Particular solutions in a notched heptagon

The vertices are A(0, 0), B(8, 0), C(9, 1), D(6, 5), E(5, 5), F(6, 3) and G(1, 2), anticlockwise. Enclose the lowest eigenvalues of the continuum −∇² with hard walls.

Bounds are rounded outwards (lower ones down, upper ones up), and the relative error ε is rounded up.

In polar coordinates about a corner, with θ = 0 on the next side and continuous across the polygon, write [ν] = J_ν(1.19r) sin νθ. If ν is a multiple of 180°/angle, this vanishes on both adjacent sides. The sum u of the terms below solves −∇²u = 1.19²u exactly, and is fitted to be small on the walls. Every fit starts from an accurate finite-element estimate of the level.

corner | angle | terms | r, θ at (6, 1.5) | value there
A | 63.43° | 0.57[2.838] | 6.185, 14.0° | −0.098
B | 135° | 0.48[4/3] − 1.11[8/3] − 1.2[4] | 2.500, 98.1° | 0.494
C | 98.13° | 0.04[1.834] − 0.1[3.669] | 3.041, 43.7° | 0.007
D | 126.87° | −0.33[1.419] + 0.87[2.838] | 3.500, 90.0° | −0.392
E | 63.43° | −0.67[2.838] | 3.640, −10.6° | 0.145
F | 285.26° | 0.94[0.631] + 1.02[1.262] − 0.15[1.893] − 0.01[2.524] + 0.03[3.155] + 0.28[3.786] | 1.500, 78.7° | 0.922
G | 127.87° | 0.63[1.408] − 0.11[2.815] | 5.025, 110.9° | −0.080

side | u at its midpoint, corner by corner | proved bound on its size along the side
AB | 0.014 + 0.110 + 0.022 − 0.192 + 0.056 = 0.010 | 0.024
BC | 0.013 + 0.015 + 0.059 − 0.145 + 0.078 = 0.020 | 0.021
CD | 0.008 − 0.002 − 0.275 + 0.276 − 0.002 = 0.005 | 0.025
DE | −0.0842 + 0.1301 − 0.0081 − 0.1395 + 0.1032 = 0.0015 | 0.012
EF | −0.1582 + 0.2702 − 0.0303 − 0.1219 + 0.0579 = 0.0177 | 0.019
FG | 0.172 − 0.514 − 0.019 + 0.281 + 0.079 = −0.001 | 0.024
GA | 0.153 + 0.006 − 0.275 + 0.088 + 0.016 = −0.012 | 0.021

On the disc of radius 1.45 about (6, 1.5), the angular mean of u is 0.998 J₀(1.19r), whose square integrates to 0.998²π×1.45²(J₀² + J₁²), with J₀ = 0.383 and J₁ = 0.579 at the rim. So ‖u‖ ≥ 1.78. Then ε = (wall maximum)√area/‖u‖ ≤ 0.025√23/1.78 ≤ 0.068, and Moler–Payne puts a level between 1.19²/(1 ± ε), in [1.32, 1.52]. It is λ₁, since finite elements prove λ₂ ≥ 2.10. Longer sums, with the wavenumber refitted, give:

terms | relative error ε | lower | upper | time
24 | 0.016 | 1.407 | 1.454 | 0.4 s
32 | 0.0087 | 1.418 | 1.444 | 0.4 s
40 | 0.0030 | 1.4263 | 1.4349 | 0.5 s
48 | 0.00071 | 1.4295 | 1.4317 | 0.5 s

With one corner left out and all 40 terms placed at the others, ε is 0.72 without F (ν = 0.631), 0.022 without B (ν = 4/3), 0.0060 without G (ν = 1.408), 0.0030 without C (ν = 1.834), 0.0027 without E (ν = 2.838), 0.0025 without A (ν = 2.838) and 0.0020 without D (ν = 1.419).

Higher levels are enclosed in the same way, and numbered by finite-element bounds on their neighbours.

level | the one before ≤ | the next ≥ | ε, 48 terms | enclosure
2 | 1.44 | 2.95 | 0.00057 | 2.1274 to 2.1299
3 | 2.13 | 4.02 | 0.00021 | 2.9926 to 2.9940
4 | 3.00 | 4.34 | 0.0018 | 4.083 to 4.099